Two bosons on a ring with a lattice of four wells

Two bosons (ħ = m = 1) move in the continuum on a ring of circumference 16, with −8 ≤ x ≤ 8, in the potential v(x) = −0.5 cos(πx/2). They have the Rydberg-dressed repulsion w(r) = 1/[1 + r⁶] along the chord r = (16/π)|sin(πΔx/16)|. E is the lowest level without flux. What does a flux Φ of half a quantum do?

Bounds, including those on one-particle levels, are rounded outwards (lower ones down, upper ones up). Gaps come from the printed numbers.

The lowest one-particle levels are:
Φ | orbital | free wavenumber | energy to first order in v | certified at least
0 | 1 | 0 | 0 + 0 | −0.095
0 | 2, 3 | ±(1/8)π | 0.077 + 0 ± 0 | −0.042, −0.042
0 | 4, 5 | ±(1/4)π | 0.308 + 0 ± 0.250 | 0.035, 0.530
½ | 1, 2 | ±(1/16)π | 0.019 + 0 ± 0 | −0.081, −0.081
Dropping w gives E ≥ −2 × 0.095 = −0.190.

A preliminary trial state gives E ≤ −0.16. Bazley's inequality w ≥ P[P(w + c)⁻¹P]⁻¹P − c holds for any projection P and shift c > 0. If P keeps the orbital products with energy under the cutoff −0.16 + c, all others stay at or above −0.16, and a finite matrix gives the bound. For the orbitals (1,1) alone, ⟨w⟩ ≈ 0.150 would become 1/37.09 − 0.02 ≈ 0.007 at c = 0.02. The cutoff −0.14 keeps one state and gives −0.183.

Rayleigh–Ritz gives upper bounds, and gaps are relative to w's effect, 0.0285.
c | cutoff | states | lower | upper | gap | time
0.02 | −0.14 | 1 | −0.19 | −0.03 | 561% | 20 ms
0.05 | −0.11 | 3 | −0.18 | −0.03 | 526% | 20 ms
0.2 | 0.04 | 9 | −0.1647 | −0.1584 | 22% | 20 ms
1 | 0.84 | 22 | −0.1620 | −0.1606 | 4.9% | 30 ms
3 | 2.84 | 67 | −0.161524 | −0.161469 | 0.19% | 30 ms
10 | 9.84 | 206 | −0.1614974 | −0.1614875 | 0.035% | 70 ms
So −0.1614974 ≤ E ≤ −0.1614875.

The same method encloses the other state.
state | bound without w | main orbitals and weight | lower | upper | minus E
lowest level at Φ = ½ | −0.162 | degenerate | −0.1362289 | −0.1362196 | [0.0252586, 0.0252778]
The flux raises the ground state by between 0.0252586 and 0.0252778.

Other repulsions give:
w | ground state at Φ = 0 | at Φ = ½ | shift
0.1/[1 + r⁶] | [−0.17912, −0.17911] | [−0.15136, −0.15135] | [0.02775, 0.02777]
0.25/[1 + r⁶] | [−0.17141, −0.17140] | [−0.14468, −0.14467] | [0.02672, 0.02674]
0.5/[1 + r⁶] | [−0.16588, −0.16587] | [−0.14004, −0.14003] | [0.02583, 0.02585]
1.5/[1 + r⁶] | [−0.15937, −0.15936] | [−0.13427, −0.13426] | [0.02509, 0.02511]